Order of two Bloch levels at Y in an orthorhombic lattice with space group Pmm2

A particle in the infinite continuum has H = −∇² + V, with

V = −0.4 C₁ − 0.3 C₂ + 0.3 C₃ − 0.4 C₄
C₁ = cos x
C₂ = cos y
C₃ = cos x sin z
C₄ = cos y cos z

The coordinates are the phases bᵢ·r of the cell's reciprocal basis, so ∇² = ∂x² + 1.5∂y² + 2∂z², with energies in units of ħ²b₁²/2m. Reciprocal vectors G = (h, j, l) have integer entries, and |G|² = h² + 1.5j² + 2l².

At Bloch vector k = (0, 1/2, 0), sector A is even under (x, y, z) → (−x, y, z), and odd under (−x, −y, z). Sector B is even under (−x, y, z) and (x, −y, z). Bound their lowest levels, E_A and E_B, and Δ = E_B − E_A.

Bounds are rounded outwards (lower ones down, upper ones up). Percentages, and bounds on Δ for this V, come from the printed numbers.

Term by term V ≥ −(0.4×1 + 0.3×1 + 0.3×1 + 0.4×1) = −1.4, and subdividing the cell proves V ≥ v = −1.21.

Sector A has symmetrized waves of kinetic energy 0.375, 1.375, 2.375, …, of which twelve are needed.

function | kinetic energy t | mean square
f₁ = sin(y/2) | 0.375 | 1/2
f₂ = cos x sin(y/2) | 1.375 | 1/4
f₃ = sin(y/2) sin z | 2.375 | 1/4
f₄ = sin(y/2) cos z | 2.375 | 1/4
f₅ = cos x sin(y/2) sin z | 3.375 | 1/8
f₆ = cos x sin(y/2) cos z | 3.375 | 1/8
f₇ = sin(3y/2) | 3.375 | 1/2
f₈ = cos 2x sin(y/2) | 4.375 | 1/4
f₉ = cos x sin(3y/2) | 4.375 | 1/4
f₁₀ = sin(3y/2) cos z | 5.375 | 1/4
f₁₁ = cos 2x sin(y/2) sin z | 6.375 | 1/8
f₁₂ = cos x sin(3y/2) cos z | 6.375 | 1/8

C₁f₁ = f₂
C₂f₁ = −(1/2) f₁ + (1/2) f₇
C₃f₁ = f₅
C₄f₁ = −(1/2) f₄ + (1/2) f₁₀
Vf₁ = 0.15 f₁ − 0.4 f₂ + 0.2 f₄ + 0.3 f₅ − 0.15 f₇ − 0.2 f₁₀
C₁f₂ = (1/2) f₁ + (1/2) f₈
C₂f₂ = −(1/2) f₂ + (1/2) f₉
C₃f₂ = (1/2) f₃ + (1/2) f₁₁
C₄f₂ = −(1/2) f₆ + (1/2) f₁₂
Vf₂ = −0.2 f₁ + 0.15 f₂ + 0.15 f₃ + 0.2 f₆ − 0.2 f₈ − 0.15 f₉ + 0.15 f₁₁ − 0.2 f₁₂

So f₁ has energy θ = 0.375 + 0.15 = 0.525, and squared couplings (after normalization) w₂ = 0.4²/2 = 0.08, w₄ = 0.2²/2 = 0.02, w₅ = 0.3²/4 = 0.0225, w₇ = 0.15² = 0.0225 and w₁₀ = 0.2²/2 = 0.02. Orthogonal to f₁ and f₂, H ≥ t + v ≥ 2.375 − 1.21 = 1.165. So E = 0.392 is a lower bound if the Schur complement of H − E on f₁ and f₂ is nonnegative. Each other function lowers that by at most the product of its couplings over t + v − E, which leaves 1/2 × [[a, b], [b, c]], with
a = 0.133 − 0.02/0.773 − 0.045/1.773 − 0.02/3.773 ≥ 0.0764
c = 0.5665 − 0.01125/0.773 − 0.01/1.773 − 0.03125/2.773 − 0.015625/4.773 ≥ 0.5317
b = −0.2
As a > 0 and ac ≥ b², E_A ≥ 0.392. From above, f₁ + u f₂ has energy (0.525 − 0.4 u + 0.7625 u²)/(1 + 0.5 u²), and u = 0.37 gives E_A ≤ 0.451.

Sector B starts at t = 0.375, 1.375, 2.375, …, of which twelve are needed.

function | t | mean square
g₁ = cos(y/2) | 0.375 | 1/2
g₂ = cos x cos(y/2) | 1.375 | 1/4
g₃ = cos(y/2) cos z | 2.375 | 1/4
g₄ = cos(y/2) sin z | 2.375 | 1/4
g₅ = cos x cos(y/2) cos z | 3.375 | 1/8
g₆ = cos x cos(y/2) sin z | 3.375 | 1/8
g₇ = cos(3y/2) | 3.375 | 1/2
g₈ = cos 2x cos(y/2) | 4.375 | 1/4
g₉ = cos x cos(3y/2) | 4.375 | 1/4
g₁₀ = cos(3y/2) cos z | 5.375 | 1/4
g₁₁ = cos 2x cos(y/2) sin z | 6.375 | 1/8
g₁₂ = cos x cos(3y/2) cos z | 6.375 | 1/8

C₁g₁ = g₂
C₂g₁ = (1/2) g₁ + (1/2) g₇
C₃g₁ = g₆
C₄g₁ = (1/2) g₃ + (1/2) g₁₀
Vg₁ = −0.15 g₁ − 0.4 g₂ − 0.2 g₃ + 0.3 g₆ − 0.15 g₇ − 0.2 g₁₀
C₁g₂ = (1/2) g₁ + (1/2) g₈
C₂g₂ = (1/2) g₂ + (1/2) g₉
C₃g₂ = (1/2) g₄ + (1/2) g₁₁
C₄g₂ = (1/2) g₅ + (1/2) g₁₂
Vg₂ = −0.2 g₁ − 0.15 g₂ + 0.15 g₄ − 0.2 g₅ − 0.2 g₈ − 0.15 g₉ + 0.15 g₁₁ − 0.2 g₁₂

Here θ = 0.375 − 0.15 = 0.225, and w₂ = 0.4²/2 = 0.08, w₃ = 0.2²/2 = 0.02, w₆ = 0.3²/4 = 0.0225, w₇ = 0.15² = 0.0225 and w₁₀ = 0.2²/2 = 0.02. Keeping g₁ and g₂, with E = 0.104 below 2.375 − 1.21:
a = 0.121 − 0.02/1.061 − 0.045/2.061 − 0.02/4.061 ≥ 0.0753
c = 0.5605 − 0.01125/1.061 − 0.01/2.061 − 0.03125/3.061 − 0.015625/5.061 ≥ 0.5317
b = −0.2
As a > 0 and ac ≥ b², E_B ≥ 0.104. From above, g₁ + u g₂ has energy (0.225 − 0.4 u + 0.6125 u²)/(1 + 0.5 u²), and u = 0.37 gives E_B ≤ 0.151.

So far −0.347 ≤ Δ ≤ −0.241, which already puts B lower. Now let P project on a sector's n functions of least kinetic energy, listed above or not. Ritz's upper bound ignores the rest. Schur's lower bound keeps the couplings to them, but lowers V to −1.21 among them. Aronszajn's lowers W = V + 1.21 ≥ 0 to WP(PWP)⁻¹PW, and also bounds the second level, which Temple's inequality needs.

sector | n | Ritz (upper) | Schur | Aronszajn | Temple | (upper − best lower)/splitting | time
A | 1 | 0.53 | −0.01 | 0.04 | −1.03 | 162% | 4 ms
A | 4 | 0.441 | 0.409 | 0.410 | 0.379 | 10% | 4 ms
A | 9 | 0.4250 | 0.4200 | 0.4201 | 0.4078 | 1.6% | 5 ms
A | 24 | 0.421143 | 0.421115 | 0.421115 | 0.420896 | 0.0093% | 6 ms
A | 58 | 0.42111833 | 0.42111830 | 0.42111830 | 0.42111807 | 9.9×10⁻⁶% | 10 ms
B | 1 | 0.23 | −0.11 | −0.07 | −0.45 | 99% | 4 ms
B | 4 | 0.141 | 0.109 | 0.111 | 0.069 | 9.9% | 4 ms
B | 9 | 0.1238 | 0.1177 | 0.1178 | 0.1012 | 2.0% | 4 ms
B | 24 | 0.119001 | 0.118970 | 0.118971 | 0.118721 | 0.0099% | 6 ms
B | 58 | 0.11897334 | 0.11897331 | 0.11897331 | 0.11897303 | 9.9×10⁻⁶% | 10 ms

Hence −0.30214502 ≤ Δ ≤ −0.30214496, and B is lower. Among all the levels at this k (uncertified), E_A is band 2 and E_B is band 1.

First-order perturbation theory gives Δ = −0.3. Second order gives 0.525 − 0.08/1 − 0.02/2 − 0.045/3 − 0.02/5 ≈ 0.4160 for A, which is provably too low, by about 1.7% of |Δ|. For B it gives 0.225 − 0.08/1 − 0.02/2 − 0.045/3 − 0.02/5 ≈ 0.1160, which is provably too low, by about 0.98% of |Δ|.

By Hellmann–Feynman, ⟨C⟩ is a level's slope in that term's amplitude. The means in the converged states are uncertified, and the last column is proved.

term | mean in f₁ | in state A | in g₁ | in state B | Δ without the term
C₁ | 0 | 0.36 | 0 | 0.36 | [−0.303, −0.302]
C₂ | −1/2 | −0.45 | 1/2 | 0.55 | [−0.000001, 0.000001]
C₃ | 0 | −0.06 | 0 | −0.06 | [−0.303, −0.302]
C₄ | 0 | 0.06 | 0 | 0.08 | [−0.300, −0.299]